The low levels of He₂H₂⁵⁺ as a piece of the triangular lattice

Nuclei 1–4, of charges 2, 1, 1, 2, are fixed in the xy plane at (0,1), (1,0), (3,0) and (4,1), with x in units of 0.75 and y in units of 0.75√3. An electron in ℝ³, at distances r₁, …, r₄ from them, has H = −½Δ − 2/r₁ − 1/r₂ − 1/r₃ − 2/r₄ in atomic units. Which levels lie below −2, and in what order?

Bounds are rounded outwards (lower ones down, upper ones up). Gaps come from the printed bounds.

The point group C₂v makes the sites within {1,4} and {2,3} equivalent. Its 4 symmetry sectors are named here by a function that belongs to each, about the centroid, (s) being the invariant one. The second level of (s) is called 2(s). One s orbital on each of the 4 sites spans 2×(s) and 2×(x), and the 12 p orbitals span 4×(s), 4×(x), 2×(z) and 2×(xz).

The table gives the distances Rᵢⱼ and, from their unrounded values, the potential of the other charges Zⱼ and ⟨H⟩ (rounded up) in each nucleus's own 1s orbital.
site | to 1 | to 2 | to 3 | to 4 | Σ Zⱼ/Rᵢⱼ | 1s energy
1 | 0 | 1.5 | 2.60 | 3 | 1.72 | −3.71
2 | 1.5 | 0 | 1.5 | 2.60 | 2.77 | −3.00

By Birman–Schwinger, the levels below −(2)²/2 are as many as the eigenvalues above 2 of Σ ZᵢPᵢₙ/n, where Zᵢ is site i's charge and Pᵢₙ projects on its shell n of Sturmians (hydrogen orbitals with exponent 2) in the inner product of −½Δ + 2. Past shell N, replacing 1/n by 0 can only lower that count, and by 1/(N+1) only raise it. The larger count is finite once 6/(N+1) < 2, from N = 3 on. Interval arithmetic gives these numbers of levels in each sector, and of states in all:
N | (s) | (x) | (z) | others | states | time
2 | ≥1 | ≥1 | ≥0 | ≥0 | ≥2 | 20 ms
3 | 2–4 | 1–3 | 0–1 | 0–1 | 3–9 | 30 ms
4 | 2–3 | 1–2 | 1 | 0 | 4–6 | 40 ms
6 | 3 | 2 | 1 | 0 | 6 | 70 ms
So exactly 6 states, not counting spin, lie below −2.

Moving the exponent from 2 until a count changes encloses each level E.
level | N=4 (0.2 s) | N=8 (0.6 s) | N=13 (5.9 s) | functions | last gap/(−E)
1(s) | [−4.24, −3.50] | [−3.94, −3.82] | [−3.905, −3.872] | 910 | 0.9%
2(s) | [−3.15, −2.45] | [−2.949, −2.850] | [−2.922, −2.895] | 910 | 0.9%
3(s) | [−2.28, −1.75] | [−2.175, −2.135] | [−2.1637, −2.1542] | 910 | 0.4%
1(x) | [−4.17, −3.07] | [−3.80, −3.62] | [−3.743, −3.696] | 910 | 1%
2(x) | [−2.47, −1.59] | [−2.235, −2.150] | [−2.212, −2.190] | 910 | 1%
1(z) | [−2.21, −2.03] | [−2.1708, −2.1632] | [−2.1693, −2.1682] | 728 | 0.05%
Of 11 pairs of levels in different sectors, these columns order 5, 8 and 11. N = 13 proves 1(s) < 1(x) < 2(s) < 2(x) < 1(z) < 3(s).

The first excitation, to 1(x), costs between 0.129 and 0.209.

With all lengths times 0.5, N = 13 gives 1(s) in [−6.0823, −6.0743], 1(x) in [−4.814, −4.796], 2(s) in [−3.5422, −3.5349], 2(x) in [−2.1806, −2.1744], 1(z) in [−3.03791, −3.03740] and 3(s) in [−2.4968, −2.4953]. So on the way 2(x) crosses 1(z) and 2(x) crosses 3(s).